Two-sided bounds on the ionization energies of H₂GeNH

H₂GeNH has a symmetric H₂Ge–N unit in the yz plane, with z pointing from Ge to N, and H′ turned about z by τ from the +y side. It has Ge–H = 1.54 Å, Ge–N = 1.71 Å, N–H′ = 1.03 Å, ∠HGeN = 123°, ∠GeNH′ = 109° and τ = 0°. Ĥ is the Coulomb Hamiltonian of 8 electrons (34 more are frozen) in 8 orbitals: 14a′² 15a′² 16a′² 5a″² of Hartree–Fock (RHF) in cc-pVDZ, and the lowest 4 of the 5 virtual combinations closest to the STO-3G space. Its rounded integrals define a finite-basis problem, not the continuum one. Energies are in eV, with totals counted from E(RHF) = −2131.453 Eh. The Fock levels are 14a′ −15.15 (42% on N), 15a′ −13.53 (48% on H), 16a′ −11.01 (76% on N), 5a″ −9.66 (67% on N), 6a″ 4.42 (67% on Ge), 17a′ 7.62 (45% on H), 18a′ 12.36 (56% on Ge) and 19a′ 14.08 (58% on Ge). Percentages are uncertified weights of orbitals on sets of like atoms and, below, of vectors in excitations i → a of the RHF determinant (only the largest are listed).

ψ is the lowest of 924 ¹A′ states (in Cs). Bound the vertical ionization energies I₁ ≤ I₂ ≤ …, counted within each symmetry, to ²A″ and ²A′ states of H₂GeNH⁺ in the same orbitals, with trial spaces of up to n + 1 holes and n particles (1h, 2h1p, …) and sharp floors under higher levels. Bounds are rounded outwards. Widths are taken from the printed bounds; other table entries, intermediate steps and diagnostics use unrounded values.

As exceptions, the intervals for I + ε and comparisons between bounds come from the printed numbers. In the tables, the Ritz value θ₁ is an upper bound, and so is rounded up.

A converged Temple bound fixes ψ's energy at −1.6758. Counted from there, Ritz values θ_j are upper bounds on I_j. Let W be the Gram matrix of their residuals, with W₁₁ = σ₁². Let β_m be level m + 1, rounded down after an untimed diagonalization and proved by a Cholesky factorization, so that I_(m+1) ≥ β_m. If θ_m < β_m, the eigenvalues of the m×m matrix θ_j δ_jk − W_jk/√((β_m − θ_j)(β_m − θ_k)) are lower bounds on I₁ to I_m (Lehmann; Temple for m = 1).

²A″ has 1148 states, beginning with 91% 5a″ hole, 48% 5a″² → 6a″, 37% 15a′ 16a′ → 6a″ and 84% 15a′ 16a′ → 6a″, and β₁ = 17.37, β₂ = 17.92 and β₃ = 18.52. The bare 5a″ hole has θ = 9.662 + 1.676, and 41% of its variance is from 2h1p terms; its largest part is 17% 5a″² → 6a″. At 4h3p, θ₁ = 9.486, θ₂ = 17.403, W₁₁ = 0.3565, W₂₂ = 1.579 and |W₁₂| = 0.1405. Temple gives I₁ ≥ 9.486 − 0.3565/(17.37 − 9.486) ≈ 9.44. For m = 2 the diagonal is 9.486 − 0.3565/8.434 = 9.44 and 17.403 − 1.579/0.517 = 14.35, and the coupling 0.1405/√(8.434×0.517) = 0.0673, so I₁ ≥ 9.44 and I₂ ≥ 14.35.
space | size | ms | θ₁ | σ₁ | I₁ ≥ (m = 1) | I₁ ≥ (m = 2) | I₁ ≥ (m = 3) | I₂ without β₁
1h | 1 | 2 | 11.34 | 6.87 | 3.51 | – | – | –
2h1p | 29 | 5 | 10.09 | 4.34 | 7.50 | – | – | ≤ 18.87
3h2p | 197 | 9 | 9.58 | 2.07 | 9.02 | −41.37 | −19.33 | [9.09, 17.73]
4h3p | 574 | 37 | 9.487 | 0.597 | 9.441 | 9.443 | 9.446 | [15.88, 17.41]
5h4p | 951 | 140 | 9.4814 | 0.241 | 9.4739 | 9.4744 | 9.4748 | [17.311, 17.372]
6h5p | 1119 | 210 | 9.4806 | 0.0162 | 9.4805 | 9.4805 | 9.4805 | [17.3686, 17.3707]
At 3h2p, m = 2 is 91 times looser than Temple.

²A′ has 1204 states, beginning with 87% 16a′ hole, 87% 15a′ hole, 83% 14a′ hole and 65% 16a′ 5a″ → 6a″, and β₁ = 13.09, β₂ = 14.42 and β₃ = 16.21. The bare 16a′ hole has θ = 11.005 + 1.676, and 52% of its variance is from 2h1p terms; its largest part is 23% 16a′ 5a″ → 6a″. At 2h1p, Temple gives I₁ ≥ 10.504 − 4.439²/(13.09 − 10.504) ≈ 2.88.
space | size | ms | θ₁ | σ₁ | I₁ ≥ (m = 1) | I₁ ≥ (m = 2) | I₁ ≥ (m = 3) | I₂ without β₁ | I₃ without β₂
1h | 3 | 5 | 12.69 | 8.67 | −172 | – | – | ≤ 15.21 | ≤ 16.83
2h1p | 39 | 5 | 10.51 | 4.44 | 2.88 | – | −23.78 | [−2.36, 14.43] | [7.21, 15.47]
3h2p | 215 | 8 | 10.04 | 2.71 | 7.62 | 8.35 | 8.50 | [10.34, 13.20] | [12.01, 14.60]
4h3p | 602 | 41 | 9.88 | 0.788 | 9.68 | 9.73 | 9.77 | [12.54, 13.14] | [13.88, 14.45]
5h4p | 989 | 150 | 9.869 | 0.354 | 9.829 | 9.841 | 9.848 | [13.083, 13.101] | [14.351, 14.423]
6h5p | 1165 | 240 | 9.8670 | 0.0439 | 9.8663 | 9.8665 | 9.8666 | [13.0988, 13.0998] | [14.4205, 14.4212]
At 5h4p, m = 3 is 1.9 times as tight as Temple. At 2h1p, m = 3 is 4.5 times looser than Temple.

The best bounds, including those from β, compare with Koopmans' theorem (ε is the Fock level, as rounded) as follows, for the distinct tabulated levels enclosed to within 2 eV:
state | largest part | I | width/I | Koopmans' −ε | I + ε
1 ²A″ | 91% 5a″ hole | [9.4805, 9.4806] | 0.0011% | 9.66 | [−0.1795, −0.1794]
1 ²A′ | 87% 16a′ hole | [9.8666, 9.8670] | 0.0041% | 11.01 | [−1.1434, −1.1430]
2 ²A′ | 87% 15a′ hole | [13.0988, 13.0998] | 0.0076% | 13.53 | [−0.4312, −0.4302]
3 ²A′ | 83% 14a′ hole | [14.4205, 14.4212] | 0.0049% | 15.15 | [−0.7295, −0.7288]
2 ²A″ | 48% 5a″² → 6a″ | [17.37, 17.3707] | 0.0040% | – | –